Quantum Max Cut on a polyhedron of 4 triangles and 8 quadrilaterals, with weights

On 12 qubits, hᵢⱼ = (1 − SWAPᵢⱼ)/2 projects on a singlet. Bound the top eigenvalue λ of Σ w hᵢⱼ over the 22 edges:
w = 3 on 1–2, 9–10
w = 2 on 1–4, 1–5, 3–4, 3–11, 4–5, 4–12, 5–6, 5–8, 6–7, 7–11, 8–12, 10–11, 10–12, 11–12
w = 1 on 2–3, 2–6, 3–6, 7–8, 7–9, 8–9

Bounds are rounded outwards (lower ones down, upper ones up). Percentages come from the printed bounds, and the share of λ that the matching achieves is rounded down.

Any state's score bounds λ from below. A maximum cut, {1,3,5,7,10,12} | {2,4,6,8,9,11}, misses 1–5, 2–6, 8–9, 10–12, and scores 34/2 as a product state. Singlets on the matching 1–2, 3–4, 5–8, 6–7, 9–10, 11–12 leave 1/4 on the other edges, and score 14 + 26/4 = 20.5.

From above, a star of d edges has Σh ≤ (d+1)/2, so the positive parts of 2⟨h⟩ − 1 form a fractional matching. Its dual, yᵢ + yⱼ ≥ w with y = 3 on {10}, 2 on {2} and 1 on {1,3…8,11,12} (0 elsewhere), gives λ ≤ (40 + 14)/2 = 27.

Squares of Hermitian operators are nonnegative, and expand by h² = h and {hᵢⱼ, hᵢₖ} = (hᵢⱼ + hᵢₖ − hⱼₖ)/2. Images are under (1 10)(2 9)(3 8)(4 12)(5 11)(6 7).
  (10 − 7h₁,₂ − 4(h₁,₄ + h₁,₅))² = 100 − 63h₁,₂ − 42(h₁,₄ + h₁,₅) − 14(h₂,₄ + h₂,₅) − 8h₄,₅, weight 8, 2 images
  (3 − 2h₁,₂ − (h₂,₃ + h₂,₆))² = 9 − 6h₁,₂ − 3.5(h₂,₃ + h₂,₆) − (h₁,₃ + h₁,₆) − 0.5h₃,₆, weight 35, 2 images
  (4 − (h₂,₃ + h₃,₆) − 2(h₃,₄ + h₃,₁₁))² = 16 − 4.5(h₂,₃ + h₃,₆) − 8(h₃,₄ + h₃,₁₁) − (h₂,₄ + h₂,₁₁ + h₄,₆ + h₆,₁₁) − 0.5h₂,₆ − 2h₄,₁₁, weight 25, 2 images
  (9 − 2h₁,₄ − 5h₃,₄ − 3h₄,₅ − 4h₄,₁₂)² = 81 − 20h₁,₄ − 42.5h₃,₄ − 28.5h₄,₅ − 36h₄,₁₂ − 5h₁,₃ − 3h₁,₅ − 4h₁,₁₂ − 7.5h₃,₅ − 10h₃,₁₂ − 6h₅,₁₂, weight 7, 2 images
  (10 − 2h₁,₅ − 4h₄,₅ − 5(h₅,₆ + h₅,₈))² = 100 − 22h₁,₅ − 40h₄,₅ − 47.5(h₅,₆ + h₅,₈) − 4h₁,₄ − 5(h₁,₆ + h₁,₈) − 10(h₄,₆ + h₄,₈) − 12.5h₆,₈, weight 6, 2 images
  (8 − 2(h₂,₆ + h₃,₆) − 4h₅,₆ − 5h₆,₇)² = 64 − 17(h₂,₆ + h₃,₆) − 30h₅,₆ − 35h₆,₇ − 2h₂,₃ − 4(h₂,₅ + h₃,₅) − 5(h₂,₇ + h₃,₇) − 10h₅,₇, weight 7, 2 images
The weighted sum is ≥ 0, with constant 2×8×100 + 2×35×9 + 2×25×16 + 2×7×81 + 2×6×100 + 2×7×64 = 6260. Dropping non-edges, each coefficient of −h should reach 249w:
  1–2, 9–10: 8×63 + 35×6 = 714, short by 33 each
  1–4, 10–12: 8×42 + 7×20 + 6×4 = 500
  1–5, 10–11: 8×42 + 7×3 + 6×22 = 489, short by 9 each
  2–3, 8–9: 35×3.5 + 25×4.5 + 7×2 = 249
  2–6, 7–9: 35×3.5 + 25×0.5 + 7×17 = 254
  3–4, 8–12: 25×8 + 7×42.5 = 497.5, short by 0.5 each
  3–6, 7–8: 35×0.5 + 25×4.5 + 7×17 = 249
  3–11, 5–8: 25×8 + 6×47.5 = 485, short by 13 each
  4–5, 11–12: 8×8 + 7×28.5 + 6×40 = 503.5
  4–12: 2×7×36 = 504
  5–6, 7–11: 6×47.5 + 7×30 = 495, short by 3 each
  6–7: 2×7×35 = 490, short by 8
Since h ≤ 1, λ ≤ (6260 + 125)/249 < 25.6426.

Diagonalization certifies 23.8979 ≤ λ ≤ 23.8980. Measured from the lower end, the stars are 13% off and these squares 7.3%. At level k of a hierarchy, a semidefinite program finds the best sum of squares of degree-k polynomials in Paulis or swaps:
  Pauli level 1 (36 moments): λ ≤ 32.5657, 36% off
  swap level 1 (801 moments, 0.3 s): λ ≤ 24.1912, 1.2% off
  Pauli level 2 (801 moments, 0.8 s): λ ≤ 24.0109, 0.47% off

Uncertified ⟨h⟩ at swap level 1 (in brackets, the top eigenstate), for one edge of each symmetry class: 0.93 (0.96) on 1–2, 0.39 (0.34) on 1–4, 0.38 (0.34) on 1–5, 0.38 (0.34) on 2–3, 0.37 (0.33) on 2–6, 0.70 (0.69) on 3–4, 0.49 (0.53) on 3–6, 0.68 (0.67) on 3–11, 0.54 (0.57) on 4–5, 0.64 (0.63) on 4–12, 0.67 (0.66) on 5–6, 0.72 (0.70) on 6–7.

Total spin 6 scores 0. For each lower total spin S, the top eigenvalue, and its bound from swap level 1 with ⟨hS²⟩ = S(S+1)⟨h⟩ imposed:
  S = 5, irrep [11,1], dimension 12 − 1 = 11: 6.459; bound 6.540
  S = 4, irrep [10,2], dimension 66 − 12 = 54: 11.794; bound 12.471
  S = 3, irrep [9,3], dimension 220 − 66 = 154: 15.881; bound 17.276
  S = 2, irrep [8,4], dimension 495 − 220 = 275: 19.629; bound 20.848
  S = 1, irrep [7,5], dimension 792 − 495 = 297: 22.479; bound 23.108
  S = 0, irrep [6,6], dimension 924 − 792 = 132: 23.898; bound 24.189
Only S = 0 has a bound reaching λ.

By the printed squares alone, the matching achieves 20.5/25.6426 ≥ 79.9% of λ.